Blume–Emery–Griffiths model on the honeycomb lattice, with J₁, J₂, K₁, h and D

The infinite honeycomb lattice consists of the integer points (x, y) with x − y not divisible by 3, with metric R² = x² + xy + y². Each site has a spin S = 0 or ±1, and H = Σ J SᵢSⱼ + Σ K Sᵢ²Sⱼ² + Σ D Sᵢ² − Σ h Sᵢ, counting each pair once, with couplings labelled by symmetry class.

class | R² | example | pairs per site
1 | 1 | (1,0) to (0,1) | 3/2
2 | 3 | (2,0) to (0,1) | 3

Bound the ground-state energy per site, E₀, for (J₁, J₂, K₁, h, D) = (5, 2, 2, 31, 1), (3, 1, 2, 5, 3) and (5, 3, 4, 5, 1).

With spatial averages M = ⟨S⟩, Q = ⟨S²⟩, C = ⟨SᵢSⱼ⟩ and X = ⟨Sᵢ²Sⱼ²⟩, the energy per site is E = (3/2)J₁C₁ + 3J₂C₂ + (3/2)K₁X₁ − hM + DQ. An inequality that holds in every state of a small cluster can be averaged over all the cluster's symmetry images. That makes it a linear constraint on these moments in any configuration, periodic or not. Below, a, b, c, … are the values on a cluster's sites, in order, and brackets give the classes of their pairs. Each step adds a constraint that the last optimum violates, and minimizes E again. The steps were picked from a wider search, with the final certificate known.

For (5, 2, 2, 31, 1), E = −31M + Q + (15/2)C₁ + 6C₂ + 3X₁. Term by term, E ≥ −89/2 at the moments (M, Q, C₁, C₂, X₁) = (1, 0, −1, −1, 0).
On the site a (1,0), the integer N = a has ⟨N⟩ = M and ⟨N²⟩ = Q, so N(N−1) ≥ 0 gives L₁ = −M + Q ≥ 0. It was −1 at the last optimum; now linear programming gives E ≥ −87/2 at (1, 1, −1, −1, 0).
On (1,0), (0,1) [in class 1], (a+b−1)(a+b−2) ≥ 0 gives L₂ = 1 − 3M + Q + C₁ ≥ 0. It was −2; now E ≥ −57/2 at (1, 1, 1, −1, 0).
On (2,0), (0,1) [in class 2], (a+b)(a+b−1) ≥ 0 gives L₃ = −M + Q + C₂ ≥ 0. It was −1; now E ≥ −45/2 at (1, 1, 1, 0, 0).
On the sites of L₃, (a+b−1)(a+b−2) ≥ 0 gives L₄ = 1 − 3M + Q + C₂ ≥ 0. It was −1; now E ≥ −85/4 at (1/2, 1, −1/2, −1/2, 0).
On the sites of L₂, −a² − b² + a²b² ≥ −1 in all 3² states, so L₅ = 1 − 2Q + X₁ ≥ 0. It was −1; now E ≥ −73/4 at (1/2, 1, −1/2, −1/2, 1).
On the sites of L₂, −a − b + a² + b² + ab − a²b² ≥ 0 in all 3² states, so L₆ = −2M + 2Q + C₁ − X₁ ≥ 0. It was −1/2; now E ≥ −15 at (1/2, 1/2, 0, 0, 0).
On the triangle a (1,0), b (2,0), c (0,1) [ab, ac in class 1; bc in 2], (a+b+c−1)(a+b+c−2) ≥ 0 gives L₇ = 2 − 9M + 3Q + 4C₁ + 2C₂ ≥ 0. It was −1; now E ≥ −29/2 at (2/3, 2/3, 1/3, 1/3, 1/3).
On the centred triangle a (1,−1), b (1,0), c (2,0), d (0,1) [ab, bc, bd in 1; ac, ad, cd in 2], N = a+b+c+d has ⟨N⟩ = 4M and ⟨N²⟩ = 4Q + 6C₁ + 6C₂, so (N−2)(N−3) ≥ 0 gives L₈ = 3 − 10M + 2Q + 3C₁ + 3C₂ ≥ 0. It was −1/3; now E ≥ −57/4 at (3/4, 3/4, 1/2, 1/2, 1/2).
The certificate is E + 57/4 = (7/4)L₂ + (15/4)L₄ + (13/2)L₅ + (7/2)L₆ + (3/4)L₈, in which no term is negative. From above, a search of periodic cells suggests S = 0 at (0,1), (2,1); otherwise S = +1, with periods (2,2), (−2,4) (8-site 2×2 cell). Per cell SᵢSⱼ sums to 6 over 12 and 12 over 24 pairs, which matches the optimum, so E₀ = −57/4.
Relative to the ordering energy (a uniformly random configuration’s energy minus this one’s), 2 + 57/4 = 65/4, the gap went 186%, 180%, 88%, 51%, 43%, 25%, 4.6%, 1.5%, 0, and dropping one constraint reopens it to 7.7% (L₄), 21% (L₅), 2.7% (L₆) or 1.5% (L₈). Dropping just L₂ costs nothing. For general couplings the multipliers are (3J₁ − 6J₂ + 15K₁ − h + 5D)/4 on L₂, (3h − 9J₁ − 6J₂ − 9K₁ − 3D)/4 on L₄, (2h − 3J₁ − 6J₂ − 9K₁ − 4D)/2 on L₅, (2h − 3J₁ − 6J₂ − 12K₁ − 4D)/2 on L₆ and (3J₁ + 6J₂ + 3K₁ − h + D)/4 on L₈. Varying J₂ alone, the proof holds for 3/2 ≤ J₂ ≤ 19/6. Below 3/2 the structure is beaten by S = +1 everywhere, with moments (1, 1, 1, 1, 1).

For (3, 1, 2, 5, 3), E = −5M + 3Q + (9/2)C₁ + 3C₂ + 3X₁. With L₁ to L₈, E ≥ −57/14 at (−3/14, 1/2, −1, −5/7, 0).
On the sites of L₂, (a+b)(a+b−1) ≥ 0 gives L₉ = −M + Q + C₁ ≥ 0. It was −2/7; now E ≥ −7/2 at (−1/2, 1/2, −1, −1, 0).
On the sites of L₂, ab + a²b² ≥ 0 in all 3² states, so L₁₀ = C₁ + X₁ ≥ 0. It was −1; now E ≥ −7/6 at (−1/6, 5/6, −1, −1, 1).
On (2,0), (0,1), (1,2) [all pairs in class 2], (a+b+c)(a+b+c−1) ≥ 0 gives L₁₁ = −M + Q + 2C₂ ≥ 0. It was −1; now E ≥ −2/3 at (1/3, 1/3, 0, 0, 0).
On the sites of L₈, N = a+b+c+d has ⟨N⟩ = 4M and ⟨N²⟩ = 4Q + 6C₁ + 6C₂, so (N−1)(N−2) ≥ 0 gives L₁₂ = 1 − 6M + 2Q + 3C₁ + 3C₂ ≥ 0. It was −1/3; now E ≥ −1/2 at (1/4, 1/4, 0, 0, 0).
The certificate is E + 1/2 = (5/4)L₁ + 3L₁₀ + (3/4)L₁₁ + (1/2)L₁₂. Take S = +1 at (0,1), (2,1); otherwise S = 0, with periods (2,2), (−2,4) (8-site 2×2 cell). Per cell SᵢSⱼ sums to 0 over 12 and 0 over 24 pairs, which matches the optimum, so E₀ = −1/2.
Relative to the ordering energy, 10/3 + 1/2 = 23/6, the gap went 93%, 78%, 17%, 4.3%, 0, and dropping one constraint reopens it to 39% (L₁₀) or 4.3% (L₁₂). Dropping just L₁ or L₁₁ costs nothing. The simpler choice of S = +1 where x − y ≡ 1, 5 mod 9; otherwise S = 0 (6-site cell) has moments (1/3, 1/3, 0, 1/9, 0), so the certificate's nonzero term is L₁₁ = 2/9, and it lies (3/4)·(2/9) = 1/6 above the lower bound.

For (5, 3, 4, 5, 1), E = −5M + Q + (15/2)C₁ + 9C₂ + 6X₁. With L₁ to L₁₂, E ≥ −29/6 at (−1/3, 1, −1, −2/3, 1).
On the centred triangle a (1,−1), b (1,0), c (2,0), d (0,1), add these lines, whose means follow the arrows:
  −2b² → −2Q
  ab + bc + bd → 3C₁
  2(ac + ad + cd) → 6C₂
  a²b² + b²c² + b²d² → 3X₁
Over 3⁴ states the least sum is −2, so L₁₃ = 2 − 2Q + 3C₁ + 6C₂ + 3X₁ ≥ 0. It was −4; now E ≥ −55/26 at (3/13, 7/13, −1/13, −2/13, 1/13).
On the regular hexagon a (1,0), b (2,0), c (0,1), d (2,1), e (0,2), f (1,2), add:
  −4(a + b + c + d + e + f) → −24M
  −2(a² + b² + c² + d² + e² + f²) → −12Q
  3(ab + ac + bd + ce + df + ef) → 18C₁
  2(ad + ae + bc + bf + cf + de) → 12C₂
  3(a²b² + a²c² + b²d² + c²e² + d²f² + e²f²) → 18X₁
Over 3⁶ states the least sum is −12, so L₁₄ = 2 − 4M − 2Q + 3C₁ + 2C₂ + 3X₁ ≥ 0. It was −4/13; now E ≥ −25/12 at (1/6, 1/2, −1/6, −1/6, 1/6).
On a (1,0), b (2,0), c (−1,1), d (0,1), e (2,1), f (3,1), g (0,2), k (1,2), add:
  −2(c + f) − 3(a + b + d + e + g + k) → −22M
  2(c² + f²) + a² + b² + d² + e² + g² + k² → 10Q
  3(ad + be + dg + ek) + 2(ab + cd + ef + gk) → 20C₁
  4(ac + ag + bf + bk + cg + fk) + 2(ae + bd + dk + eg) → 32C₂
  2(a²b² + c²d² + e²f² + g²k²) + a²d² + b²e² + d²g² + e²k² → 12X₁
Over 3⁸ states the least sum is −4, so L₁₅ = 2 − 11M + 5Q + 10C₁ + 16C₂ + 6X₁ ≥ 0. It was −2/3; now E ≥ −11/6 at (1/6, 1/2, 0, −1/6, 0).
The certificate is E + 11/6 = (17/8)L₁₀ + (5/24)L₁₁ + (3/8)L₁₃ + (1/6)L₁₄ + (3/8)L₁₅. Take S = −1 at (0,1); S = +1 at (2,0), (1,2); otherwise S = 0, with periods (3,0), (0,3) (6-site √3×√3 cell). Per cell SᵢSⱼ sums to 0 over 9 and −3 over 18 pairs, which matches the optimum, so E₀ = −11/6.
Relative to the ordering energy, 10/3 + 11/6 = 31/6, the gap went 58%, 5.5%, 4.8%, 0, and dropping one constraint reopens it to 15% (L₁₀), 30% (L₁₃), 0.14% (L₁₄) or 4.8% (L₁₅). Dropping just L₁₁ costs nothing. As X₁ = (7/4)L₁₀ + (7/4)L₁₁ + (1/4)L₁₄ − (1/4)L₁₅, and X₁ ≥ 0 always, any configuration within ε of E₀ has 0 ≤ X₁ ≤ (42/5)ε.

The searches whose results were kept took 0.7 s.